Bounds on the strength of the ²B₁ → ²A₂ line of the phenylthiyl radical

The phenylthiyl radical, C₆H₅S, is the planar ring C(S)–CH–CH–CH–CH–CH, numbered 1 to 6 in that order, with S7 on C1. The ring atoms lie on a circle in the yz plane, with z pointing from its centre to C1 and numbers increasing from +z towards +y, and outside bonds are radial. Its bonds, and their symmetric copies, are C1–C2 = 1.42, C2–C3 = 1.39, C3–C4 = 1.40, C1–S7 = 1.73 and C–H = 1.09 Å. Ĥ is the Coulomb Hamiltonian of 7 π electrons (50 more are frozen) in 7 orbitals: π₁² π₂² π₃² π₄¹ of Hartree–Fock (ROHF) in cc-pVDZ, and the 3 virtual π combinations closest to the STO-3G space. Its rounded integrals define a finite-basis problem, not the continuum one. Energies are in mEh, with totals counted from E(ROHF) = −627.650 Eh. The spin-averaged Fock levels are π₁ −520 (21% on C1), π₂ −377, π₃ −351, π₄ −177 (87% on S7), π₅ 224 (34% on C4), π₆ 230 and π₇ 447. Percentages are uncertified weights of orbitals on atoms and, below, of vectors in excitations i → a of the ROHF determinant (only the largest are listed). The active orbitals are then relaxed to minimize the mean energy of the two states below (CASSCF), and keep their names.

ψ₀ is the lowest of 404 ²B₁ states and ψ₁ the lowest of 380 ²A₂ states (in C₂v), ω above it. Bound T = |⟨ψ₁|Σy|ψ₀⟩|, with the sum over electrons, in bohr, and this component's oscillator strength f = ⅔ωT² (ω in Eh), given sharp floors under the next level of each symmetry. The trial pairs φ₀, φ₁ start from the determinant with ROHF's occupations and its best combination of single excitations (rank 0/1), and are improved by the Ritz method in their Krylov spaces. Bounds are rounded outwards. Widths are taken from the printed bounds; other table entries, intermediate steps and diagnostics use unrounded values.

As an exception, the bounds on f come from the printed ones on T and ω. The sines s₀ and s₁ and the margin e are rounded up, and the percentage after “at least” down.

ψ₁ is 42% π₃ → π₄, 23% π₃ → π₅ and 9.0% π₂ → π₆. The second levels, rounded down and proved by untimed Cholesky factorizations, are β = 35 for ²B₁ (34% π₂ → π₄) and 134 for ²A₂ (43% π₃ → π₅). Filling the highest eigenvalues of y in these orbitals, 2.36, 2.33, 0 and 0, with 7 electrons gives ‖Σy‖ ≤ 9.4.

A trial state with mean energy E and spread σ is within an angle tan θ ≤ σ/(β − E) of its target; call the resulting sines s₀ and s₁. Let t = |⟨φ₁|Σy|φ₀⟩|, and let Δ_j = √(‖Σy φ_j‖² − t²) be the size of whatever else the operator makes of φ_j. Splitting each ψ along and across its φ, Cauchy–Schwarz puts T within e = s₁Δ₀ + s₀Δ₁ + s₀s₁‖Σy‖ of t cos θ₀ cos θ₁.

At Krylov 12, tan θ₀ ≤ 1.613/(35 + 73.6430) and tan θ₁ ≤ 2.372/(134 − 46.6872), so s₀ = 0.0149 and s₁ = 0.0272. There t = 0.1579, Δ₀ = 2.09 (43% π₃ → π₅ and 41% π₂ → π₆) and Δ₁ = 2.06 (20% π₂ π₃ → π₄ π₆ and 18% π₁ → π₄). So e = 0.0272×2.09 + 0.0149×2.06 + 0.0149×0.0272×9.4 ≈ 0.092, and T lies between 0.9995×0.1579 − e and 0.1579 + e, in [0.06, 0.25]. Temple's corrections σ²/(β − E) are 0.0239 and 0.0644, which put ω in [120.265, 120.355] about E₁ − E₀ = 120.3301.
trial pair | dimensions | ms | t | Δ₀ | Δ₁ | s₀ | s₁ | T | ω | f
rank 0/1 | 1/10 | 0.3 | 0.2833 | 2.75 | 2.76 | 0.990 | 0.998 | [0, 16] | [−2444, 1588] | ≤ 280
Krylov 2 | 2/2 | 0.9 | 0.2434 | 2.31 | 2.35 | 0.722 | 0.799 | [0, 9.2] | [1, 225] | [0, 13]
Krylov 4 | 4/4 | 1 | 0.2068 | 2.11 | 2.12 | 0.291 | 0.398 | [0, 2.8] | [106, 133] | [0, 0.70]
Krylov 6 | 6/6 | 2 | 0.1890 | 2.10 | 2.10 | 0.149 | 0.281 | [0, 1.5] | [113.7, 123.6] | [0, 0.19]
Krylov 8 | 8/8 | 3 | 0.1722 | 2.10 | 2.07 | 0.0849 | 0.144 | [0, 0.77] | [118.6, 121.3] | [0, 0.048]
Krylov 12 | 12/12 | 4 | 0.1579 | 2.09 | 2.06 | 0.0149 | 0.0272 | [0.06, 0.25] | [120.265, 120.355] | [0.0002, 0.0051]
Krylov 16 | 16/16 | 5 | 0.1553 | 2.09 | 2.05 | 0.00176 | 0.00682 | [0.137, 0.174] | [120.317, 120.322] | [0.00150, 0.00243]
Krylov 24 | 24/24 | 7 | 0.1569 | 2.09 | 2.05 | 1.91×10⁻⁵ | 0.000278 | [0.1562, 0.1576] | [120.320, 120.321] | [0.001957, 0.001993]

At Krylov 24, 94% of e comes from the upper state's angle alone; the upper state is 87 below its β, and the lower one 109. T's interval, of first order in the errors, is 0.89% of its middle wide, while ω's, of second order, is 0.00083%. This space has no diffuse or outer correlating orbitals, so the real line can lie far from the model's. The starting pair gives f = 0.00623, at least 212% too high.